A ±J spin glass on the square lattice, repeating every 36 sites

The infinite square lattice consists of the integer points (x, y), with metric R² = x² + y². Spins σ = ±1 have H = −Σ J σσ′, with bonds on the pairs at R² = 1. The couplings have periods (6,0) and (0,6). Counting x from 0 along each row, the rows y = 0 to 5 of a cell are abcdef, ghijkl, mnopqr, stuvwx, yzABCD, FGKLMN. Two letters name a bond, which may cross into the next cell. Unless listed, J = 1.

Sample 1: J = −1 on aF, bG, cd, ci, dL, ef, gh, gm, ij, jp, lr, mr, ou, pv, st, tz, uv, uA, vw, vB, wC, xD, AB, BL, CD, DN, GK.
Sample 2: J = −1 on ab, de, ef, fN, gh, gm, ij, jk, jp, mn, mr, op, ou, qw, sy, tu, tz, uv, wx, xD, zG, BC, CM, DN, GK.
Sample 3: J = −1 on af, bc, cd, gh, gl, io, ms, no, op, ou, pv, st, tz, yD, AB, BC, CD, FN.
Sample 4: J = −1 on cd, dj, ek, eM, fl, fN, gh, gm, ij, jp, lr, no, pv, qw, sx, uv, uA, vB, wx, wC, yz, yD, zA, zG, CM, FN, KL.

Bound each sample's ground-state energy per cell, E₀, over all configurations of the infinite lattice.

Per cell, E = −S + 2W, where S is the sum of the strengths |J|, and W is that sum over the broken (positive) terms. A loop with a negative product of J is frustrated: it must break a bond. If such loops are weighted so that those through each term add to at most its strength, their total weight is at most W. Those tried here repeat no letter, and loops must close in the infinite lattice.

Sample 1 has S = 72. Its shortest candidates have 4 terms (BCML, abhg, afNF, bcih, cdji, deML, efNM, eflk, glrm, jkqp, klrq, mnts, mrxs, nout, opvu, sxDy, vwCB, wxDC, yDNF, zAKG), and the best weights give W ≥ 12. Breaking bh, cd, ef, kq, mn, mr, ou, sy, wC, zA, FN, LM in every cell would pay for these, but gives cijdLK no break. Allowing up to 6, 8 terms (62, 178 candidates) gives 37/3, 13.
The certificate puts weight 1 on abhg, afNF, cdji, deML, eflk, glrm, jkqp, mnts, opvu, sxDy, vwCB, bcKAutzG, yzABLKGF. So E₀ ≥ −72 + 2·13 = −46.
Setting σ = −1 only on a, b, c, f, g, j, k, l, t, v, A, D, K, L breaks bh, dj, ek, fN, kq, mr, nt, ou, tu, wC, yD, zA, LM, so W = 13 and E₀ = −46. The shortest loops proved 92% of W. A ground state can break terms with spare strength only at zero density, and here these are hi, hn, io, no, qr, qw, rx, wx, CD, CM, DN, MN.

Sample 2 has S = 72. Its shortest candidates have 4 terms (abGF, afNF, bcKG, cdji, deML, eflk, ghnm, ijpo, mnts, mrxs, opvu, pqwv, uvBA, vwCB, yDNF, yzGF), and the best weights give W ≥ 10. Breaking af, bG, de, ef, gh, ij, ms, pv, vB, yF in every cell would pay for these, but gives aglfNF no break. Allowing up to 6, 8 terms (54, 190 candidates) gives 10, 11.
The certificate puts weight 1 on afNF, bcKG, cdji, deML, eflk, opvu, vwCB, yzGF, abhionmg, ghntsxrl, mrqwxDys. So E₀ ≥ −72 + 2·11 = −50.
Setting σ = +1 only on b, c, d, f, h, i, j, m, n, o, s, t, v, w, C, D, G breaks af, cK, dL, fl, ij, mn, pv, sx, vB, yD, FG, so W = 11 and E₀ = −50. The shortest loops proved 91% of W. Strength is spare on jk, jp, kq, pq, tu, tz, uA, zA, AB, AK, BL, CD, CM, DN, KL, MN.

Sample 3 has S = 72. Its shortest candidates have 4 terms (ABLK, BCML, CDNM, abhg, bcKG, bcih, cdLK, cdji, ghnm, glrm, mrxs, opvu, pqwv, sxDy, tuAz, uvBA, vwCB, wxDC), and the best weights give W ≥ 10.
The certificate puts weight 1 on abhg, bcKG, cdji, glrm, opvu, sxDy, tuAz, vwCB, ABLK, CDNM. So E₀ ≥ −72 + 2·10 = −52.
Setting σ = −1 only on a, b, c, g, o, s, y, z, A, F, G, K breaks bc, bh, ci, gm, pv, sx, uA, BC, CD, KL, so W = 10 and E₀ = −52.

Sample 4 has S = 72. Its shortest candidates have 4 terms (ABLK, BCML, CDNM, abhg, aflg, cdji, deML, hion, jkqp, klrq, mrxs, nout, stzy, uvBA), and the best weights give W ≥ 9.
The certificate puts weight 1 on aflg, cdji, deML, hion, jkqp, mrxs, stzy, ABLK, CDNM. So E₀ ≥ −72 + 2·9 = −54.
Setting σ = +1 only on d, g, j, k, l, s, v, w, y, A, F, G, K, and reversing all spins with each step of (0,6), breaks ag, de, dj, kq, ms, no, st, AB, CM, so W = 9 and E₀ = −54.

All this took 0.5 s, with the cell's loops already listed.